Weighted Anderson clusters for a spin-(½, ½, 1, ½) Heisenberg strip with four sites, one triangle and one pendant spin per cell

Each cell n ∈ ℤ has spins aₙ, bₙ, cₙ and dₙ of lengths ½, ½, 1 and ½ (ħ = 1), and

H = Σₙ [aₙ·bₙ + aₙ·dₙ + dₙ·aₙ₊₁ + bₙ·cₙ + dₙ·dₙ₊₁].

Bound the ground-state energy per cell, e, by sharing each coupling among its copies in a finite cluster, equally and then optimally.

Gaps come from the printed, rounded bounds.

If the translates of K add up to H, then e is at least K's lowest level. All bounds are verified and rounded outwards. On the consecutive sites d₁, a₂, b₂, c₂, d₂ (written d₁…d₂), equal shares give

K = a₂·b₂ + a₂·d₂ + d₁·a₂ + b₂·c₂ + d₁·d₂.

The sectors of K begin at −1.914 for total spin 0 (3 multiplets), −2 for 1 (6), −0.781 for 2 (4) and 1.5 for 3 (1). So e ≥ −2.

On d₁…d₃, equal shares give

K = (1/2) (a₂·b₂ + a₃·b₃ + a₂·d₂ + a₃·d₃ + d₁·a₂ + d₂·a₃ + b₂·c₂ + b₃·c₃ + d₁·d₂ + d₂·d₃).

The lowest sectors of K begin at −1.944 for total spin ½ (62 multiplets), −1.9504 for 3/2 (83), −1.749 for 5/2 (62) and −0.858 for 7/2 (29). So e ≥ −1.951.

The lowest multiplet has ⟨a₂·d₂⟩ = 0.07 and ⟨a₃·d₃⟩ = −0.34; ⟨d₁·a₂⟩ = −0.34 and ⟨d₂·a₃⟩ = 0.07. To first order, moving part of a positive coupling to a copy with a higher mean raises the level. Optimizing and rounding gives

K = 0.5 a₂·b₂ + 0.5 a₃·b₃ + 0.6 a₂·d₂ + 0.4 a₃·d₃ + 0.4 d₁·a₂ + 0.6 d₂·a₃ + 0.5 b₂·c₂ + 0.5 b₃·c₃ + 0.5 d₁·d₂ + 0.5 d₂·d₃.

The lowest sectors of K begin at −1.913 for total spin ½, −1.926 for 3/2, −1.853 for 5/2 and −0.956 for 7/2. So e ≥ −1.926. This cluster's −1.924 in the table below uses the shares before rounding.

Matrix-product states of bond dimension χ give e ≤ −1.809 (χ = 2), −1.867 (χ = 4), −1.879 (χ = 8), −1.882 (χ = 16) and −1.883 (χ = 32 to 48). For 11 of the 22 clusters tried, picked by their results, the table has the lower bound with equal shares, that level's total spin, and the bound with optimized shares. A gap is the distance to −1.883 as a fraction of |e| ≈ 1.883.

cluster | spins | states | equal shares | total spin | gap | optimized | gap | time
d₁…d₂ | 5 | 48 | −2 | 1 | 6.2% | −2 | 6.2% | 0.01 s
c₁…d₂ | 6 | 144 | −2 | degenerate | 6.2% | −2 | 6.2% | 0.01 s
b₁…d₂ | 7 | 288 | −2.141 | degenerate | 14% | −2 | 6.2% | 0.02 s
a₁…d₂ | 8 | 576 | −2.165 | 2 | 15% | −2 | 6.2% | 0.05 s
d₁…d₃ | 9 | 1152 | −1.951 | 3/2 | 3.6% | −1.924 | 2.2% | 0.08 s
a₁…b₃ | 10 | 2304 | −2.276 | 0 | 21% | −2.00001 | 6.2% | 0.7 s
d₁…a₄ | 10 | 2304 | −2.061 | 2 | 9.5% | −1.922 | 2.1% | 0.2 s
b₁…c₃ | 10 | 3456 | −2.222 | degenerate | 18% | −2.00001 | 6.2% | 0.2 s
c₁…d₃ | 10 | 3456 | −1.951 | degenerate | 3.6% | −1.924 | 2.2% | 0.2 s
c₁…a₄ | 11 | 6912 | −2.061 | degenerate | 9.5% | −1.922 | 2.1% | 0.5 s
a₁…d₃ | 12 | 13824 | −2.053 | ½ | 9.0% | −1.922 | 2.1% | 2 s

So −1.922 ≤ e ≤ −1.883. The lower bound comes from the row d₁…a₄, by a separate certificate that is not printed. The cluster a₁…b₃, which cuts d₀·a₁, d₀·d₁ on the left and a₃·d₃, b₃·c₃, d₂·d₃ on the right, leaves an optimized gap of 0.11701, which is 3.0 times the 0.039 of d₁…a₄, which cuts a₁·d₁, d₀·d₁ on the left and a₄·b₄, a₄·d₄, d₃·d₄ on the right.

On a₁…d₃, the rounded shares below, listed from left to right, prove e ≥ −1.924. This cluster's −1.922 in the table above uses the shares before rounding. At the optimum, some state of the lowest level gives all copies of a term one mean. The means are uncertified.

term | copies' means at equal shares | new shares | common mean at the optimum | trial state
aₙ·bₙ | −0.34, −0.28, −0.36 | 0, 0.51, 0.49 | −0.331 | −0.286
aₙ·dₙ | −0.36, 0.10, 0.21 | 0.02, 0.57, 0.41 | −0.189 | −0.072
dₙ·aₙ₊₁ | −0.53, −0.33 | 0.44, 0.56 | −0.205 | −0.518
bₙ·cₙ | −0.88, −0.91, −0.86 | 0, 0.51, 0.49 | −0.887 | −0.913
dₙ·dₙ₊₁ | −0.18, −0.60 | 0.51, 0.49 | −0.309 | −0.094

With coupling J on dₙ·dₙ₊₁, the cluster d₁…d₃ has these rounded best shares. The upper bounds use χ ≤ 16.

J | equal-share bound | shares of aₙ·bₙ | aₙ·dₙ | dₙ·aₙ₊₁ | bₙ·cₙ | dₙ·dₙ₊₁ | e ≥ | e ≤
0.25 | −2.047 | 0.5, 0.5 | 0.6, 0.4 | 0.4, 0.6 | 0.5, 0.5 | 0.125, 0.125 | −2.026 | −1.973
0.5 | −1.994 | 0.5, 0.5 | 0.6, 0.4 | 0.4, 0.6 | 0.5, 0.5 | 0.25, 0.25 | −1.974 | −1.931
1.5 | −2.185 | 0.5, 0.5 | 0.65, 0.35 | 0.35, 0.65 | 0.5, 0.5 | 0.75, 0.75 | −2.107 | −2.013
2 | −2.425 | 0.5, 0.5 | 0.65, 0.35 | 0.35, 0.65 | 0.5, 0.5 | 1, 1 | −2.328 | −2.205